Gap of a frustration-free condensate with 3 modes

N bosons with annihilators a, b, c have the Hamiltonian H/N, where H = B₁†B₁ + B₂†B₂ and
B₁ = ab − 2ac
B₂ = b² − 2bc
Bound the least nonzero level Δ as N → ∞.

All bounds are rounded outwards (lower ones down, upper ones up). The percentage width comes from the printed bounds.

H is a sum of positive terms hᵢⱼ, one for each pair of particles. On monomials in the creation operators it acts by differentiation, and is an integer matrix. It conserves n(b) + n(c). Two particles: H = [[1,−2], [−2,4]] on ab,ac; H = [[2,−2], [−4,4]] on b²,bc; and H = 0 on any other pair. So a pair term has norm 6.

Upper bounds. A condensate φ on which every B vanishes has zero energy. Move one boson to an eigenvector of the weighted sum of ∇B∇Bᵀ/|φ|². That state is an eigenstate of H/N up to an error of order 1/√N, so each nonzero eigenvalue x is at least Δ. A search for condensates with low x gave these examples. By amplitudes a:b:c,
1:0:0 has [[0,0,0], [0,1,−2], [0,−2,4]], x²(x − 5) = 0, so Δ ≤ 5.
0:0:1 has [[4,0,0], [0,4,0], [0,0,0]], x(x − 4)² = 0, so Δ ≤ 4.
0:2:1 has [[0,0,0], [0,4,−8], [0,−8,16]]/5, x²(x − 4) = 0, so Δ ≤ 4.
1:12:6 has [[0,0,0], [0,145,−290], [0,−290,580]]/181, x²(181x − 725) = 0, so Δ ≤ 725/181.
1:2:1 has [[0,0,0], [0,5,−10], [0,−10,20]]/6, x²(6x − 25) = 0, so Δ ≤ 25/6.
1:4:2 has [[0,0,0], [0,17,−34], [0,−34,68]]/21, x²(21x − 85) = 0, so Δ ≤ 85/21.

Lower bounds. H² sums products of pair terms that coincide (≥ 0), share one particle (T) or are disjoint (R ≥ 0). If T + tR ≥ κH for n particles and some fixed t, averaging over the n-subsets of N particles gives T + tR(n − 3)/(N − 3) ≥ κH(N − 2)/(n − 2). For large N the left side is at most H², so Δ ≥ κ/(n − 2). For n = 3, κ is the least generalized eigenvalue away from the zero mode. On the classes of connected states on which H acts:
a²b,a²c: H = [[2,−4], [−4,8]], T = [[10,−20], [−20,40]], κ = 5
ab²,abc,ac²: H = [[4,−4,0], [−8,9,−4], [0,−2,8]], T = [[26,−30,16], [−60,72,−48], [16,−24,32]], 2κ² − 21κ + 36 = 0, κ = (21 − 3√17)/4
b³,b²c,bc²: H = [[6,−4,0], [−12,10,−4], [0,−4,8]], T = [[48,−40,16], [−120,104,−48], [48,−48,32]], κ² − 12κ + 16 = 0, κ = 6 − 2√5
So Δ ≥ 1.52.
For n = 4, t = 1, κ is the least generalized eigenvalue away from the zero mode. On the classes of connected states on which H acts:
a³b,a³c: H = [[3,−6], [−6,12]], T + R = [[30,−60], [−60,120]], κ = 10
a²b²,a²bc,a²c²: H = [[6,−6,0], [−12,14,−8], [0,−4,16]], T + R = [[76,−88,48], [−176,226,−200], [48,−100,208]], 3κ² − 77κ + 422 = 0, κ = (77 − √865)/6
ab³,ab²c,abc²,ac³: H = [[9,−6,0,0], [−18,16,−8,0], [0,−8,17,−6], [0,0,−2,12]], T + R = [[138,−116,48,0], [−348,338,−220,48], [144,−220,272,−144], [0,16,−48,96]], 6κ³ − 227κ² + 2382κ − 6896 = 0, κ = 4.847
b⁴,b³c,b²c²,bc³: H = [[12,−6,0,0], [−24,18,−8,0], [0,−12,18,−6], [0,0,−4,12]], T + R = [[216,−144,48,0], [−576,456,−240,48], [288,−360,336,−144], [0,48,−96,96]], (κ − 12)(κ² − 30κ + 96) = 0, κ = 15 − √129
So Δ ≥ 1.82.

Lower bounds on Δ as n grows. Knabe's version uses only the n-particle gap ε and the pair term's norm, and the other columns are κ/(n − 2):
n | largest matrix | gap ε of H ≥ | Knabe (ε − 6)/(n − 2) | t = 0 | t = 1 | t = 100 | seconds
3 | 3 | 7.298 | 1.298 | 1.52 | 1.52 | 1.52 | 0.02
4 | 4 | 9.642 | 1.821 | 1.52 | 1.821 | 2.63 | 0.03
5 | 5 | 12.31 | 2.10 | 1.52 | 2.10 | 3.31 | 0.04
7 | 7 | 19.14 | 2.628 | 1.52 | 2.628 | 3.84 | 0.05
10 | 10 | 31.84 | 3.23 | 1.52 | 3.23 | 3.980 | 0.08
15 | 15 | 53.36 | 3.64 | 1.52 | 3.64 | 3.9963 | 0.1
25 | 25 | 93.75 | 3.81 | 1.52 | 3.81 | 3.9981 | 0.2

So 3.9981 ≤ Δ ≤ 4, a width of 0.048% of the upper bound. A worst state (uncertified) at n = 25, t = 100 has mean composition ≈0:41:59%, against 0:80:20% for the nearest tied best condensate above.